A one-dimensional complex A₂B with contact forces

The real line holds two bosons A of mass 4 and charge −1 and one particle B of mass 3 and charge 3. H = Σpᵢ²/2mᵢ + Σgᵢⱼδ(xᵢ − xⱼ) over three pairs (ħ = 1), with the charges' products g(AA) = 1 and g(AB) = −3. Is A₂B stable, and where is the bottom E of its spectrum?

Decimal bounds, including those on the margin of stability, are rounded outwards (lower ones down, upper ones up). Percentages come from the printed bounds.

A pair of reduced mass μ has the cusp exp(−κ|x|), with κ = −μg: κ(AA) = −1 × 2 = −2 and κ(AB) = 3 × 12/7 = 36/7. So AB is bound at −½ × 36/7 × 3 = −54/7.

Hall–Post: the internal kinetic energy is the sum of the pairs' relative ones with weights (mᵢ + mⱼ)/11, and each weight divides that pair's energy. Dropping the AA repulsion leaves E ≥ −2 × (54/7)/(7/11) = −1188/49 ≥ −24.2449.

Barta: E is at least the least Hψ/ψ of any positive ψ. The product ψ of the three cusps cancels every δ, and decays in each gap at the rate a = Σκ of the pairs spanning it. With vᵢ = −∂ᵢ ln ψ/mᵢ, the two orderings up to reflection have
ordering | a | v | Hψ/ψ = −Σ½mv² | probability
AAB | 22/7, 72/7 | −11/14, −25/14, 24/7 | −121/98 − 625/98 − 864/49 = −1237/49 | 11/29
ABA | 22/7, 22/7 | −11/14, 0, 11/14 | −121/98 − 121/98 = −121/49 | 18/29
The least value, in AAB, proves E ≥ −1237/49 ≥ −25.2449. The probabilities go as 1/Πa, halved for ABA with no separate mirror image, and averaging gives E ≤ −2255/203 ≤ −11.1083.

The v need not be a gradient. Squaring ∂ᵢ + mᵢvᵢ proves E ≥ −max Σ½mv² whenever the separation speeds of two neighbours, before and after their exchange, add up to at least −2g: −2 for AA and 6 for AB. The optimum rounds to this, with v reversed and negated in mirror images.
ordering | v | Σ½mv²
AAB | −0.47, −1.47, 2.6 | 14.9036
ABA | −1.93, 0, 1.93 | 14.8996
In AAB, for instance, AA has 2 × (−1) = −2 and AB has 4.07 + 1.93 = 6 with ABA. Hence E ≥ −14.9036.

For an upper bound, let the rate in a gap depend freely on the two groups that it separates: a = 5 for A–AB and 9.1 for B–A₂.
ordering | probability | v | Σ½mv² | contacts Σga
AAB | 0.5236 | −1.25, −1.025, 91/30 | 19.03 | 5 − 27.3 = −22.3
ABA | 0.4764 | −1.25, 0, 1.25 | 6.250 | −15 − 15 = −30
The unrounded entries give E ≤ −13.0285, and sums of 3, 8 and 24 such functions, with identical particles told apart and then symmetrized, give −13.4330, −13.5348 and −13.5456 (0.72 s).

Against E ≤ −13.5456, relative gaps are 79% for Hall–Post, 86% for Barta and 10% for the unrounded v, whose bound is −14.9023 (9 ms). Dropping the AA repulsion lowers that to −16.949. Uncertified, the optimum's multipliers (and the trial state) give probability 0.665 (0.566) to AAB and 0.335 (0.434) to ABA, while ⟨δ⟩ is 1.26 (2.31) for AA and 5.18 (4.90) for AB.

Thresholds are −54/7 for A + AB and 0 for B + A₂. So A₂B is stable, by at least 5.8313 and at most 7.1881, against A + AB.